The saturation field of the spin-3/2 Heisenberg comb with biquadratic exchange

Each cell n ∈ ℤ has spins aₙ and bₙ of length 3/2 (ħ = 1), and

H = H₀ − h Sᶻ_total, with H₀ = Σₙ [aₙ·aₙ₊₁ + 0.5 aₙ·bₙ − 0.1 (aₙ·aₙ₊₁)² − 0.05 (aₙ·bₙ)²].

Bracket h_sat, the least h at which the polarized state is a ground state.

Bounds and percentage ranges are rounded outwards (lower ends down, upper ends up), but values after ≈ are rounded to the nearest. Excesses come from the printed numbers.

The polarized state has ⟨H₀⟩ = 9/4 + 0.5 × 9/4 − 0.1 × 81/16 − 0.05 × 81/16 = 837/320 per cell. A magnon (one spin lowered by a step) of momentum k costs an eigenvalue of h + T, where the Hermitian matrix T has

T_aa = −3.1875 + 2.55 cos k, T_bb = −0.6375, T_ab = 0.6375.

With u = cos k, det(h + T) = h² + 2.55uh − 3.825h − (2601/1600)u + 2601/1600. This is h(h − 1.275) at k = 0 and h² − 6.375h + 2601/800 at k = π. Over all k, the largest root in h occurs at k = π. Below it a magnon lowers the energy, so h_sat ≥ h₁ = (255 + 51√17)/80 ≈ 5.81598.

N magnons that change H₀ by E prove h_sat ≥ −E/N. A site named twice is lowered twice. On Bloch sums of the magnon pairs a₁a₁, a₁a₂, a₁a₃ and a₁a₄ with momentum 0, H₀ changes by [[−7.725, 2.1√3, 0, 0], [2.1√3, −5.925, 2.55, 0], [0, 2.55, −6.375, 2.55], [0, 0, 2.55, −6.375]], with lowest level at most −11.3490, so h_sat ≥ 5.6745, not yet above h₁. Each row below limits the span from the first magnon to the last, in sites ordered a₁, b₁, a₂, …, which cramps the larger N.

N | greatest span | states | momentum | mean span | h_sat ≥ | above h₁?
2 | 48 | 98 | 0 | 5.6 | 5.8500 | yes
3 | 24 | 650 | π | 10.7 | 5.8362 | yes
4 | 12 | 908 | 0 | 8.0 | 5.6910 | no
5 | 8 | 956 | π | 6.4 | 5.2803 | no
6 | 6 | 784 | 0 | 5.3 | 4.6845 | no

The two magnons favour a₁a₂ (22%), a₁a₁ (20%) and a₁a₃ (16%), with the rest spread over other configurations. A matrix-product state of bond dimension 16 has ⟨H₀⟩ ≤ 1.14492 and ⟨Sᶻ⟩ ≥ 2.74887 per cell, which gives h_sat ≥ (837/320 − 1.14492)/(3 − 2.74887) ≥ 5.8563.

From above, H is the sum of the translates of

K = a₁·a₂ + (1/2) a₁·b₁ − (1/10) (a₁·a₂)² − (1/20) (a₁·b₁)² − h[(1/2) (aᶻ₁ + aᶻ₂) + bᶻ₁],

whose polarized state lies below all its states with 1, 2, 3 and 4 magnons beyond h ≈ 5.913, 6.142, 5.720 and 3.721 respectively (no larger number needs more than the highest of these), so h_sat ≤ 6.142. Longer runs of sites, and added terms that cancel between translates, give these upper bounds:

best cluster tried of each length | equal shares | best terms added | excess over 5.8563 | time
a₁b₁a₂ | 6.142 | 6.008 | 2.6% | 0.09 s
a₁…b₂ | 6.007 | 6.007 | 2.6% | 0.1 s
a₁…a₃ | 6.963 | 5.954 | 1.7% | 1 s

So 5.8563 ≤ h_sat ≤ 5.954, which exceeds h₁ by 0.69 to 2.38%. The lower bound comes from the matrix-product state, and the upper from the row a₁…a₃, by separate certificates that are not printed.

With coupling g on (aₙ·bₙ)², and 2, 3 and 4 magnons kept within spans of only 32, 16 and 10 sites, which can understate or hide their binding:

g | h₁ | reached at | from 2 to 4 magnons | best upper bound on a₁…a₃
−0.025 | 5.8864 | k = π | 5.9088 (N = 2) | 5.9985
−0.075 | 5.7467 | k = π | 5.7929 (N = 2) | 5.9099
−0.1 | 5.6785 | k = π | 5.7387 (N = 2) | 5.8675
−0.15 | 5.5456 | k = π | 5.6377 (N = 2) | 5.7866
−0.2 | (57 + 3√293)/20 ≈ 5.4176 | k = π | 5.5460 (N = 2) | 5.7108